Delsarte–Yudin and Cohn–Woo three-point bounds for 36 axes on ℝP¹¹ with the exponential repulsion exp(−4r)

N = 36 undirected axes in ℝ¹² act as classical particles. Two at an angle θ have the distance r = sin θ. The energy E sums exp(−4r) over all 630 pairs, and E₀ is its minimum.

Bounds are rounded outwards (lower ones down, upper ones up). The percentages that pairs and triples leave or close come from the printed bounds.

Write exp(−4r) as f(t), with t = cos²θ. The zonal polynomials of ℝP¹¹ are P₁ = (12t − 1)/11, P₂ = (224t² − 84t + 3)/143, P₃ = (384t³ − 288t² + 48t − 1)/143, P₄ = (12672t⁴ − 14784t³ + 5040t² − 504t + 7)/2431, … By the addition theorem, each structure factor S_k = 1 + (1/18) Σ_pairs P_k(t) is a sum of squares. For h = Σ c_k P_k,
E = 648 c₀ − 18 h(1) + Σ_pairs (f − h) + 18 Σ_(k≥1) c_k S_k,
so E₀ ≥ 648 c₀ − 18 h(1) if h ≤ f and c₁, c₂, … ≥ 0.

Where should h touch f? The uniform moments are ⟨t^j⟩ = 1/12, 1/56, … If S₁ to S_m vanished, a particle's 35 partners would have Σ t^j = 36⟨t^j⟩ − 1 = 2, −5/14, … up to j = m. Rule m, the Gauss or Radau quadrature for these sums, puts w partners at each root t of a polynomial. As f's derivatives are nonnegative, its Hermite interpolant there is an h ≤ f. Each has c_k ≥ 0, and proves E₀ ≥ 18 Σ w f. The last column is the rule's own 1 + Σ w P_(m+1)(t), which no real configuration can make negative. All entries are calculated from the unrounded t and w.
m | polynomial | t (w) | f(t) | lower bound | S_(m+1)
1 | 35t − 2 | 2/35 (35) | 0.02057 | 12.9576 | 0.74
At m = 2, the rule has a root outside (0, 1). Rule 1 has S₃ = 1.2, S₄ = 0.89, S₅ = 1.1, S₆ = 0.98, S₇ = 1.0, and nothing negative up to k = 12, so by duality those degrees add nothing.

The tangent at t = 0.05 is, to 7 decimals,
h = 0.0202679 + 0.0415888(t − 0.05)
= 0.0181884 + 0.0415888t
= 0.0216542 + 0.0381231 P₁.
Here f − h = (t − 0.05)² f⁽²⁾(ξ)/2 ≥ 0, h(1) = 0.0597773 and E₀ ≥ 12.955.

Rule 1 needs equiangular axes with Σ_z (x·z)(z·y) = 3 x·y. Among the 34 triangles on a pair, positive minus negative products of cosines would number 1/√t = 4.1833, so 19.0917 would be positive, which isn't an integer. About one particle, each of its partners would see others at azimuthal cosines 0.193 (×19.092), −0.314 (×14.908), so (from the unrounded values) their structure factors on S¹⁰ would start 0, 0, 0.88, 0.71, 1.2, 1.23.

For three distinct particles x, y, z let u = x·y, v = x·z, p = y·z − uv and q = (1 − u²)(1 − v²). The zonal polynomials of the azimuths about x become Q₀ = 1, Q₁ = p, Q₂ = (11p² − q)/10, Q₃ = (13p³ − 3pq)/10, Q₄ = (65p⁴ − 26p²q + q²)/40, Q₅ = (17p⁵ − 10p³q + pq²)/8, … Averaged over triples, for i, j of the parity of k, M_k[i, j] = 34⟨u^i v^j Q_k⟩ + ⟨u^(i+j) (1 − u²)^k⟩ is positive semidefinite, by the same addition theorem, and the Gram determinant requires q ≥ p². A semidefinite program adds this up to total degree D, and interval arithmetic verifies its bound (D = 20 lost precision and is left out).
D | moments | nearest shells t (w) with w > 0.06, uncertified | lower bound | seconds
8 | 14 | 0.06 (35) | no gain | 0.3
12 | 33 | 0.06 (35) | no gain | 0.5
16 | 63 | 0.06 (35) | no gain | 1.7

The best of 1000 numerical descents has, numerically, 36 inequivalent sites, with t from 2×10⁻⁷ to 0.112. Its verified energy gives 12.9576 ≤ E₀ ≤ 12.9725. Random positions average 14.253, so the correlation energy (the amount that the upper bound saves) is 1.281. Pairs alone leave 1.2% of the correlation energy. Triples close 0% of that at D = 8, 0% at D = 12 and 0% at D = 16, leaving 1.2%.